Two qubits with Heisenberg exchange, and two modes with transverse and longitudinal coupling

With Pauli matrices X, Y, Z and untruncated oscillators a and b, in units of a's quantum,
H = 1.5(Z₁ + Z₂) + 0.25(X₁X₂ + Y₁Y₂ + Z₁Z₂) + a†a + 0.5b†b + 0.4X₁(a + a†) + (0.3Z₁ + 0.15Z₂)(b + b†).
Bound the ground energy E from below, by sums of squares and by constraints on the ground state's moments.

Bounds are rounded outwards (lower ones down, upper ones up). Gaps and percentages come from the printed numbers, unless stated otherwise.

H is real and commutes with Z₁Z₂(−1)^(a†a). A Ritz state with up to 10 quanta gives E ≤ −3.19212259, which is S ≈ 0.442 below the uncoupled level at −2.750. Dropping the squares A†A with A = 0.4X₁ + a and 0.5A†A with A = 0.6Z₁ + 0.3Z₂ + b leaves −0.385 + 1.5(Z₁ + Z₂) + 0.25(X₁X₂ + Y₁Y₂) + 0.07Z₁Z₂, so E ≥ −3.3150, a gap of 0.28 S.

Any other squares A†A may be dropped too, if what remains acts on the qubits alone. Letting A combine a, a†, b, b† and qubit operators of the same symmetry gives −3.1994, closing 94% of that gap. Further terms in A, the best pair first, with the runners-up in brackets:
iY₁Z₂b and iY₁Z₂b†: −3.1941, 98% closed (in their place, the pair with iY₁Z₂a would reach about −3.1941 and that with iY₁a −3.1941).
X₁Z₂b and X₁Z₂b†: −3.19264, 99.6% closed (in their place, the pair with X₁b would reach about −3.19264 and that with Z₁Z₂a −3.19320).
Z₁Z₂a and Z₁Z₂a†: −3.192148, 99.98% closed (in their place, the pair with Z₁a would reach about −3.192152 and that with Y₁Y₂a −3.192601).

Pruned and rounded, such a certificate is H = R + Σ Qᵢⱼvᵢ†vⱼ, with Q positive semidefinite and given by its lower triangle:
v = (X₁, iY₁, a, a†),
Q = [0.723; −0.693, 0.676; 0.255, −0.145, 0.967; 0.145, −0.145, 0, 0.033].
v = (Z₁, Z₂, iY₁X₂, Y₁Y₂, b),
Q = [0.181; 0.09, 0.046; 0.002, −0.002, 0.01; 0.002, −0.002, 0.01, 0.01; 0.3, 0.15, 0, 0, 0.5].
Expanding reproduces H's terms with oscillators, here up to adjoints:
X₁a: 0.255 + 0.145 = 0.4
Z₁b: 0.3
Z₂b: 0.15
a†a: 0.967 + 0.033 = 1
b†b: 0.5
iY₁a: 0.145 − 0.145 = 0
What remains is R = −1.679 + 0.114Z₁ + 1.48Z₂ + 0.246(X₁X₂ + Y₁Y₂) + 0.07Z₁Z₂, whose lowest eigenvalue gives E ≥ −3.203. This short version closes 91% of the first gap.

Allowing every A that is linear in the oscillators is the same as minimizing ⟨H⟩ over moments of degree 2 with all ⟨A†A⟩ ≥ 0, and gives −3.192139. An eigenstate also has ⟨[H, O]⟩ = 0, which that optimum violates. Of the most violated cases, these four gain most, with shares from unrounded bounds:
[H, Y₁Y₂b] = −0.3iX₁Y₂ − 0.15iY₁X₂ − 3i(X₁Y₂b + Y₁X₂b) − 0.5Y₁Y₂b + 0.8i(Z₁Y₂ab + Z₁Y₂a†b) − 0.6i(X₁Y₂b² + X₁Y₂b†b) − 0.3i(Y₁X₂b² + Y₁X₂b†b) has the mean 4.1e-4. Imposed alone, it closes under 1% of what is left.
[H, Z₁X₂a] = −0.4iY₁X₂ − 0.5i(Y₁a − Y₂a) − Z₁X₂a + 3iZ₁Y₂a − 0.8i(Y₁X₂a² + Y₁X₂a†a) + 0.3i(Z₁Y₂ab + Z₁Y₂b†a) has the mean 4.1e-4. Imposed alone, it closes under 1% of what is left.
[H, iZ₁Y₂a] = 0.4Y₁Y₂ − 0.5(X₁a − X₂a) + 3Z₁X₂a − iZ₁Y₂a + 0.8(Y₁Y₂a² + Y₁Y₂a†a) + 0.3(Z₁X₂ab + Z₁X₂b†a) has the mean −3.7e-4. Imposed alone, it closes under 1% of what is left.
[H, X₁X₂b] = 0.15iX₁Y₂ + 0.3iY₁X₂ − 0.5X₁X₂b + 3i(X₁Y₂b + Y₁X₂b) + 0.3i(X₁Y₂b² + X₁Y₂b†b) + 0.6i(Y₁X₂b² + Y₁X₂b†b) has the mean −3.1e-4. Imposed alone, it closes under 1% of what is left.
A ground state has ⟨O†[H, O]⟩ ≥ 0 as well, since O cannot lower its energy. The cases that limit the fourth moments are
O = a²: ⟨0.8X₁a†²a + 2a†²a²⟩ ≤ 0.
O = ab: ⟨0.3Z₁a†b†a + 0.15Z₂a†b†a + 0.4X₁a†b†b + 1.5a†b†ab⟩ ≤ 0.
O = b²: ⟨0.6Z₁b†²b + 0.3Z₂b†²b + b†²b²⟩ ≤ 0.

In the table O runs over the products whose commutator fits the degree, and ⟨Oᵢ†[H, Oⱼ]⟩ is a positive matrix.
constraints | moments | lower bound | gap/S | time
degree 2: squares | 65 | −3.192139 | 3.7e-5 | 10 ms
and [H, O] | 65 | −3.1921279 | 1.2e-5 | 10 ms
and O†[H, O] | 65 | −3.1921270 | 1.0e-5 | 30 ms
degree 4: squares alone | 291 | −3.192139 | 3.7e-5 | 0.1 s
and O†[H, O] for O = a², ab, b² | 291 | −3.19212280 | 4.8e-7 | 0.2 s
and [H, O] | 291 | −3.19212271 | 2.7e-7 | 0.2 s
and O†[H, O] | 291 | −3.19212269* | 2.3e-7 | 0.5 s
*Proved, but the solver was too inaccurate to tell whether these constraints give more.
Squares of degree 4 alone gain nothing, as their quartic terms cannot cancel. The solver's residuals are bounded with the ground state's ‖aᵏψ‖ ≤ 0.4ᵏ and ‖bᵏψ‖ ≤ 0.9ᵏ, which follow from taking those powers for O. Maximizing ⟨H⟩ under the last row's constraints gives E ≤ −3.1921225 with no trial state.

With ⟨H⟩ held below the Ritz bound, the sixth row encloses these moments of the equal mixture of ground states:
moment | first row's optimum (uncertified) | proved
⟨Z₁⟩ | −0.983 | [−0.9827, −0.9826]
⟨Z₂⟩ | −1.000 | [−0.9998, −0.9997]
⟨X₁X₂⟩ | −0.003 | [−0.0036, −0.0035]
⟨Y₁Y₂⟩ | −0.001 | [−0.0010, −0.0009]
⟨Z₁Z₂⟩ | 0.982 | [0.9823, 0.9824]
⟨X₁a⟩ | −0.096 | [−0.0958, −0.0957]
⟨Z₁b⟩ | −0.876 | [−0.8762, −0.8761]
⟨Z₂b⟩ | −0.889 | [−0.8893, −0.8892]
⟨a²⟩ | 0.038 | [0.0382, 0.0383]